A one-dimensional cluster A₂BC with contact forces

The real line holds two bosons A of mass 1, one particle B of mass 9 and a fixed centre C. H = Σpᵢ²/2mᵢ + Σgᵢⱼδ(xᵢ − xⱼ) over six pairs (ħ = 1), where g(AA) = −3, g(AB) = −3, g(AC) = −2 and g(BC) = −1. Is A₂BC stable, and where is the bottom E of its spectrum?

Decimal bounds, including those on the margin of stability, are rounded outwards (lower ones down, upper ones up). Percentages come from the printed bounds.

A pair of reduced mass μ has the cusp exp(−κ|x|), with κ = −μg: κ(AA) = 3 × 1/2 = 3/2, κ(AB) = 3 × 9/10 = 27/10, κ(AC) = 2 × 1 = 2 and κ(BC) = 1 × 9 = 9. So A₂ is bound at −½ × 3/2 × 3 = −9/4, AB is bound at −½ × 27/10 × 3 = −81/20, AC is bound at −½ × 2 × 2 = −2 and BC is bound at −½ × 9 × 1 = −9/2.

Share each particle's kinetic energy equally among its attractive pairs (three for A, three for B), which then have reduced masses μ(AA) = 3/2, μ(AB) = 27/10, μ(AC) = 3 and μ(BC) = 27. That gives E ≥ −Σμg²/2 = −1131/20 = −56.5500.

Barta: E is at least the least Hψ/ψ of any positive ψ. The product ψ of the six cusps cancels every δ, and decays in each gap at the rate a = Σκ of the pairs spanning it. With vᵢ = −∂ᵢ ln ψ/mᵢ, the six orderings up to reflection have
ordering | a | v | Hψ/ψ = −Σ½mv² | probability, rounded to sum to 1
AABC | 31/5, 47/5, 13 | −31/5, −16/5, −2/5, 0 | −961/50 − 128/25 − 18/25 = −1253/50 | 0.2154
AACB | 31/5, 47/5, 72/5 | −31/5, −16/5, 0, 8/5 | −961/50 − 128/25 − 288/25 = −1793/50 | 0.1945
ABAC | 31/5, 76/5, 13 | −31/5, −1, 11/5, 0 | −961/50 − 9/2 − 121/50 = −1307/50 | 0.1332
ABCA | 31/5, 76/5, 31/5 | −31/5, −1, 0, 31/5 | −961/50 − 9/2 − 961/50 = −2147/50 | 0.2793
ACAB | 31/5, 76/5, 72/5 | −31/5, 0, 4/5, 8/5 | −961/50 − 8/25 − 288/25 = −1553/50 | 0.1203
BAAC | 72/5, 76/5, 13 | −8/5, −4/5, 11/5, 0 | −288/25 − 8/25 − 121/50 = −713/50 | 0.0573
The least value, in ABCA, proves E ≥ −2147/50 = −42.9400. The probabilities go as 1/Πa, and averaging with their unrounded values gives E ≤ −32.4002.

The v need not be a gradient. Squaring ∂ᵢ + mᵢvᵢ proves E ≥ −max Σ½mv² whenever the separation speeds of two neighbours, before and after their exchange, add up to at least −2g: 6 for AA, 6 for AB, 4 for AC and 2 for BC. The centre C keeps v = 0. The optimum rounds to this, with v reversed and negated in mirror images.
ordering | v | Σ½mv²
AABC | −6.96, −3.96, −0.6, 0 | 33.6816
AACB | −6.24, −3.24, 0, 1.4 | 33.5376
ABAC | −6.56, −1.59, 1.05, 0 | 33.4445
ABCA | −5.72, −1, 0, 5.05 | 33.61045
ACAB | −5.39, 0, 0.76, 2.04 | 33.54205
BAAC | −2.64, −1.61, 1.39, 0 | 33.6253
In ABCA, for instance, AB has 4.72 + 1.28 = 6 with BACA, BC has 1 + 1 = 2 with ACBA and CA has 5.05 − 1.05 = 4 with ABAC. Hence E ≥ −33.6816.

For an upper bound, let the rate in a gap depend freely on the two groups that it separates: a = 5.9 for A–ABC, 15.7 for B–A₂C, 15.4 for C–A₂B, 9.5 for A₂–BC and 16.6 for AB–AC.
ordering | probability | v | Σ½mv² | contacts Σga
AABC | 0.2073 | −5.9, −3.6, −59/90, 0 | 25.82 | −17.7 − 28.5 − 15.4 = −61.6
AACB | 0.2034 | −5.9, −3.6, 0, 157/90 | 37.58 | −17.7 − 19 − 15.7 = −52.4
ABAC | 0.1186 | −5.9, −107/90, 1.2, 0 | 24.49 | −17.7 − 49.8 − 30.8 = −98.3
ABCA | 0.3097 | −5.9, −107/90, 0, 5.9 | 41.17 | −17.7 − 16.6 − 11.8 = −46.1
ACAB | 0.1164 | −5.9, 0, 0.9, 157/90 | 31.50 | −11.8 − 33.2 − 47.1 = −92.1
BAAC | 0.0446 | −157/90, −0.9, 1.2, 0 | 14.82 | −47.1 − 49.8 − 30.8 = −127.7
The unrounded entries give E ≤ −32.8024, and sums of 3, 8 and 24 such functions, with identical particles told apart and then symmetrized, give −32.8531, −32.9974 and −33.1084 (0.90 s).

Against E ≤ −33.1084, relative gaps are 71% for shared kinetic energy, 30% for Barta and 1.4% for the unrounded v, whose bound is −33.5837 (9 ms). Uncertified, the optimum's multipliers (and the trial state) give probability 0.364 (0.330) to ABCA, 0.228 (0.214) to AACB and 0.177 (0.189) to AABC, the trial state's three likeliest orderings, while ⟨δ⟩ is 3.30 (3.21) for AA, 4.62 (4.53) for AB, 4.61 (4.48) for AC and 11.12 (11.44) for BC.

The same bound on the fragments gives thresholds of at least −14.8452 for A + ABC, at least −13.8943 for C + A₂B, at least −8.7294 for B + A₂C, −27/4 for A₂ + BC and −121/20 for AB + AC. So A₂BC is stable, by at least 18.2632, or about 55% of |E|.